The ground-state spin of Ni₈ as an 8-site fragment of the face-centred cubic lattice

All 8 sites are Ni²⁺ (s = 1). H = Σ J Sᵢ·Sⱼ over 13 bonds (model values, cm⁻¹):
J = 8 on 2–4, 2–7, 3–5, 3–7
J = −8 on 3–6, 5–7, 6–7
J = 4 on 1–3, 1–6, 1–8, 2–5, 3–8, 6–8
Without diagonalizing, which total spin from 0 to 8 has the least energy E(S)? M is the total Sᶻ.

Bounds are rounded outwards (lower ones down, upper ones up). Differences and the percentage come from the printed bounds.

Lieb–Mattis fails on the loop 1–3–8–1, with its 3 antiferromagnetic bonds. A best collinear state turns 2, 3, 6 down and frustrates 1–8, 6–7, for an energy −80 + 2×12 = −56 and |M| = 2.

S(A) sums the spins on the sites A, and a ⊗ b → c gives the sizes of two spins and of their sum. In a coupled state Sᵢ acts as gᵢS(A) (projection theorem), with g = 1 at first. Joining A to B adds the energy K times the product S(A)·S(B), where K = Σ J gᵢgⱼ over the bonds between them:
  Align S(1,8) to 2: g = 1/2, inner bonds 4×1 = 4.
  Align S(5,7) to 2: g = 1/2, inner bonds −8×1 = −8.
  S(1,8) with S₆, 2 ⊗ 1 → 1: product (2 − 6 − 2)/2 = −3, K = 2×4×(1/2) = 4, energy −12; g scales by (6 − 3)/2 = 3/2 and −1/2.
  S(1,6,8) with S(5,7), 1 ⊗ 2 → 3: product (12 − 2 − 6)/2 = 2, K = −8×(−1/2)×(1/2) = 2, energy 4; g scales by (2 + 2)/12 = 1/3 and 2/3.
  S(1,5,6,7,8) with S₃, 3 ⊗ 1 → 2: product (6 − 12 − 2)/2 = −4, K = 2×4×(1/4) + 2×8×(1/3) − 8×(−1/6) = 26/3, energy −104/3; g scales by (12 − 4)/6 = 4/3 and −1/3.
  S(1,3,5,6,7,8) with S₄, 2 ⊗ 1 → 3: product (12 − 6 − 2)/2 = 2, K = 0, energy 0; g scales by (6 + 2)/12 = 2/3 and 1/3.
  S(1,3…8) with S₂, 3 ⊗ 1 → 2: product (6 − 12 − 2)/2 = −4, K = 8×(1/3) + 4×(8/27) + 8×(8/27) = 56/9, energy −224/9.
So min E ≤ 2×4 − 8 − 12 − 104/3 − 224/9 = −644/9, with S = 2. A matrix-product state certifies E(2) ≤ −74.306. Any sector with a lower bound above that is out.

Split H − 17M into solvable pieces, whose minima add up to a lower bound. M′ is a piece's own M:
  3 S₁·S₆ − 6M′ is least at 1 ⊗ 1 → 1: 3×(−1) − 6×1 = −9; likewise S₆·S₈
  −8 S₃·S₆ is least at 1 ⊗ 1 → 2: 8×(−1) = −8
  −8 S₅·S₇ is least at 1 ⊗ 1 → 2: 8×(−1) = −8
  −8 S₆·S₇ is least at 1 ⊗ 1 → 2: 8×(−1) = −8
  3 S₂·S(4,5) − 6M′ is least at 1 ⊗ 2 → 1: 3×(−3) − 6×1 = −15
  5 S₂·S(4,7) − 10M′ is least at 1 ⊗ 2 → 1: 5×(−3) − 10×1 = −25
  S₃·S(1,5) − 2M′ is least at 1 ⊗ 2 → 1: −3 − 2×1 = −5; likewise S₃·S(5,8)
  5 S₃·S(5,7) − 6M′ is least at 1 ⊗ 2 → 1: 5×(−3) − 6×1 = −21
  2 S₇·S(2,3) is least at 1 ⊗ 2 → 1: 2×(−3) = −6
  1.5 S(1,3,8)² − 6M′ is least at spin 1: 1.5×2 − 6×1 = −3
  0.5 S(1,6,8)² − 3M′ is least at spin 2: 0.5×6 − 3×2 = −3
  S(2,3)·S(5,7) − M′ is least at 2 ⊗ 2 → 0: −6 − 1×0 = −6
Bonds in several pieces get their full J: 3 + 1 = 4 on 1–3, 1–6, 1–8, 2–5; 5 + 3 = 8 on 2–4; 5 + 2 + 1 = 8 on 2–7, 3–7; 5 + 3×1 = 8 on 3–5 (and bonds equivalent by symmetry). The pieces' fields total 2×6 + 3 + 2 = 17 on 1, 8; 10 + 6 + 1 = 17 on 2, 7; 2×6 + 2×2 + 1 = 17 on 3, 5; 10 + 6 = 16 on 4; 2×6 + 3 = 15 on 6. The field missing on single spins costs at most 1×1 + 2×1 = 3. Subtract the squares' s(s+1) terms, 12. The sum is −2×9 − 8 − 8 − 8 − 15 − 25 − 2×5 − 21 − 6 − 3 − 3 − 6 − 3 − 12 = −146, so at M = S, E(S) ≥ −146 + 17S. That reaches −74.306 at S ≈ 4.22, and excludes S ≥ 5.

A moment bound minimizes ⟨H⟩ requiring only ⟨O†O⟩ ≥ 0 for spin polynomials O of a given degree (at degree 3, scalars and vectors on connected sites), and that S² acts as S(S+1) in the moments used. Optimality adds two facts about a sector's lowest state: ⟨[H, Sᵢ·Sⱼ×Sₖ]⟩ = 0, and ⟨[O, [H, O]]⟩ ≥ 0 for O = Σ c Sᵢ·Sⱼ. Certified bounds on E(S) (costs are for S = 2), with a dash where one wasn't run:
S | multiplets | degree 1 (22 moments, <0.1 s) ≥ | degree 2 (296, 0.1 s) ≥ | + optimality (296, 0.3 s) ≥ | + degree 3 (1149, 2 s) ≥ | trial ≤
0 | 91 | −98.645 | −68.921 | – | – | –
1 | 232 | −109.868 | −74.660 | −74.353 | −73.626 | −73.590
2 | 280 | −113.432 | −75.330 | −75.038 | −74.341 | −74.306
3 | 238 | −112.595 | −70.051 | −69.741 | −68.822 | −68.759
4 | 154 | −106.117 | −59.766 | – | – | –
The spins not listed are already excluded.

Degree 1 removes none; degree 2 removes S = 0, 3 and 4; optimality removes none; degree 3 removes S = 1. E(2) is enclosed to 0.035 cm⁻¹ (0.047% of 74.306). So the ground state has S = 2, as the collinear state suggests. The lowest level of another spin lies between −73.626 + 74.306 = 0.68 and −73.59 + 74.341 = 0.751 cm⁻¹ higher.

Uncertified mean ⟨Sᶻᵢ⟩ at M = S = 2 in the last relaxation (trial state in brackets): 0.61 (0.61) on {1,8}, −0.61 (−0.61) on {2}, −0.62 (−0.62) on {3}, 0.81 (0.81) on {4}, 0.80 (0.80) on {5}, −0.37 (−0.38) on {6}, 0.77 (0.77) on {7}. Over all sites they add up to M, apart from rounding.